Lower bounds from smaller clusters, for charges (+2, −1, −1, −1, +2) of masses (∞, 10, 3, 2, 1) in a plane

Five point charges move in a continuous plane, with H = Σ pᵢ²/2mᵢ + Σᵢ<ⱼ qᵢqⱼ/rᵢⱼ and ħ = 1. Particles 1 to 5 have charges +2, −1, −1, −1, +2 and masses ∞, 10, 3, 2, 1. E is the bottom of the spectrum. Labels such as 12 name groups of particles. Bound E by splitting H.

Bounds are rounded outwards (lower ones down, upper ones up). Gaps, and percentages of them, come from the printed numbers.

If H is split into pieces, E is at least the sum of their ground energies. An attraction −g/r with kinetic energy νk²/2, where the momentum k is conjugate to the separation, has the ground energy −2g²/ν. An isolated pair has ν = 1/mᵢ + 1/mⱼ:
attracting pairs | g | ν | energy alone
12 | 2 | 0.1 | −80
13 | 2 | 1/3 | −24
14 | 2 | 0.5 | −16
25 | 2 | 1.1 | −80/11
35 | 2 | 4/3 | −6
45 | 2 | 1.5 | −16/3

Drop the repulsions (15, 23, 24, 34) and divide each particle's kinetic energy equally among its attractions. Rounded down, the pairs get ν₁₂ = 0.05; ν₁₃ = 1/6; ν₁₄ = 0.25; ν₂₅ = 0.3833; ν₃₅ = 0.5; ν₄₅ = 7/12, so E ≥ −2[4/0.05 + 4/(1/6) + 4/0.25 + 4/0.3833 + 4/0.5 + 4/(7/12)] ≥ −290.59. Better, particle 2 gives all to 12; 3 gives all to 13; 4 gives 0.75 to 14 and 0.25 to 45; 5 gives 0.37 to 25, 0.38 to 35 and 0.25 to 45. Then ν₁₂ = 0.1; ν₁₃ = 1/3; ν₁₄ = ν₄₅ = 0.375; ν₂₅ = 0.37; ν₃₅ = 0.38, and E ≥ −2[4/0.1 + 4/(1/3) + 2 × 4/0.375 + 4/0.37 + 4/0.38] ≥ −189.35.

Any combination Σcₙpₙ with cⱼ − cᵢ = 1 (and c₁ = 0) is conjugate to the separation of i and j. A semidefinite program picks
k₁₂ = p₂ + 0.012p₃ + 0.019p₄ + 0.137p₅, ν₁₂ = 0.0992
k₁₃ = 0.001p₂ + p₃ + 0.03p₄ + 0.183p₅, ν₁₃ = 0.296
k₁₄ = 0.001p₂ + 0.017p₃ + p₄ + 0.152p₅, ν₁₄ = 0.4
k₂₅ = −0.035p₂ + 0.066p₃ + 0.1p₄ + 0.965p₅, ν₂₅ = 0.491
k₃₅ = 0.004p₂ − 0.248p₃ + 0.075p₄ + 0.752p₅, ν₃₅ = 0.538
k₄₅ = 0.003p₂ + 0.039p₃ − 0.393p₄ + 0.607p₅, ν₄₅ = 0.587
To three decimals, Σνk² is 0.1p₂² + 0.332p₃² + 0.499p₄² + 0.999p₅² + 0.001p₄·p₅, and twice the kinetic energy is 0.1p₂² + 0.333p₃² + 0.5p₄² + p₅². Unrounded, the latter minus the former is positive semidefinite. So E ≥ −2[4/0.0992 + 4/0.296 + 4/0.4 + 4/0.491 + 4/0.538 + 4/0.587] ≥ −172.47.

A triple can also keep part of a repulsion. Each takes a positive part of the kinetic form, which fixes its three ν (rounded here, with their shares of the isolated values; the rest of each is spent in triples that lack that pair). Its energy is at least inf (hφ)/φ for its Hamiltonian h and any φ > 0 (Barta). Here log φ is a polynomial of 255 terms in compactified distances, and Bernstein expansions verify the infimum. With optimized shares:
123: potential −0.68/r₁₂ − 1.14/r₁₃ + 1/r₂₃, with ν₁₂ = 0.03356 (34%), ν₁₃ = 0.11712 (35%), ν₂₃ = 0.13413 (31%). Its pair 12 alone would have −27.56, and the triple is above −28.687.
124: potential −0.42/r₁₂ − 1.14/r₁₄ + 1/r₂₄, with ν₁₂ = 0.02087 (21%), ν₁₄ = 0.15078 (30%), ν₂₄ = 0.15355 (26%). Its pair 14 alone would have −17.24, and the triple is above −17.631.
134: potential −0.24/r₁₃ − 0.3/r₁₄ + 0.33/r₃₄, with ν₁₃ = 0.05437 (16%), ν₁₄ = 0.08357 (17%), ν₃₄ = 0.06804 (8.2%). Its pair 14 alone would have −2.154, and the triple is above −2.191.
125: potential −0.9/r₁₂ − 2/r₂₅ + 2.04/r₁₅, with ν₁₂ = 0.04556 (46%), ν₂₅ = 0.22500 (20%), ν₁₅ = 0.12067 (12%). Its pair 12 alone would have −35.56, and the triple is above −35.946.
135: potential −0.62/r₁₃ − 1.32/r₃₅ + 1.12/r₁₅, with ν₁₃ = 0.1564 (47%), ν₃₅ = 0.5988 (45%), ν₁₅ = 0.2003 (20%). Its pair 35 alone would have −5.820, and the triple is above −5.922.
145: potential −0.56/r₁₄ − 1.16/r₄₅ + 0.84/r₁₅, with ν₁₄ = 0.2319 (46%), ν₄₅ = 0.6530 (44%), ν₁₅ = 0.1472 (15%). Its pair 45 alone would have −4.121, and the triple is above −4.193.
345: potential −0.68/r₃₅ − 0.84/r₄₅ + 0.67/r₃₄, with ν₃₅ = 0.4466 (33%), ν₄₅ = 0.5572 (37%), ν₃₄ = 0.0241 (2.9%). Its pair 45 alone would have −2.533, and the triple is above −3.522, by a smaller φ of 71 terms.
No attraction goes to 235 or 245. So E ≥ −28.687 − 17.631 − 2.191 − 35.946 − 5.922 − 4.193 − 3.522 ≥ −98.10.

From above, 300 correlated Gaussians give E ≤ −92.82, in ball arithmetic. Relative to that energy:
pieces | E ≥ | gap | seconds
pairs, equal shares | −290.59 | 213% | –
pairs, tuned shares | −189.35 | 104% | –
pairs, mixed momenta | −172.47 | 86% | 0.06
triples | −98.10 | 5.7% | 410
Thus −98.10 ≤ E ≤ −92.82, from the row for triples. Triples close 93% of the gap that pairs leave.

The rest is uncertified. The triples' own trial energies add up to −96.85, so up to about 24% of their gap comes from bounding them, and the rest from the splitting. With the repulsions dropped, the best triples would give about −168. In the Gaussian state the repulsion is 11.5 (15), 11.3 (23), 4.48 (24) and 3.35 (34), or 38% of the pairs' gap of 79.65. Each triple's mean in that state exceeds its bound. The last column is the loss, relative to |E|, of the best splitting without that triple and its copies.
triple | mean | excess, over all copies | loss without it
123 | −28.042 | 0.645 | 15%
124 | −17.107 | 0.524 | 8.9%
134 | −1.850 | 0.341 | under 0.5%
125 | −35.087 | 0.859 | 11%
135 | −5.059 | 0.863 | 3.2%
145 | −3.419 | 0.774 | 2.1%
345 | −2.260 | 1.262 | 2.2%

The relaxations' optimal ⟨1/r⟩, beside the Gaussian state's:
pairs | coupling | pairs' optimum | triples' optimum | Gaussians
12 | −2 | 80.6 | 78 | 79.1
13 | −2 | 27.0 | 12 | 12.7
14 | −2 | 20.0 | 7.8 | 4.68
15 | +4 | dropped | 2.9 | 2.87
23 | +1 | dropped | 9.6 | 11.3
24 | +1 | dropped | 6.5 | 4.48
25 | −2 | 16.3 | 3.6 | 2.90
34 | +1 | dropped | 2.8 | 3.35
35 | −2 | 14.9 | 5.5 | 3.67
45 | −2 | 13.6 | 5.5 | 5.11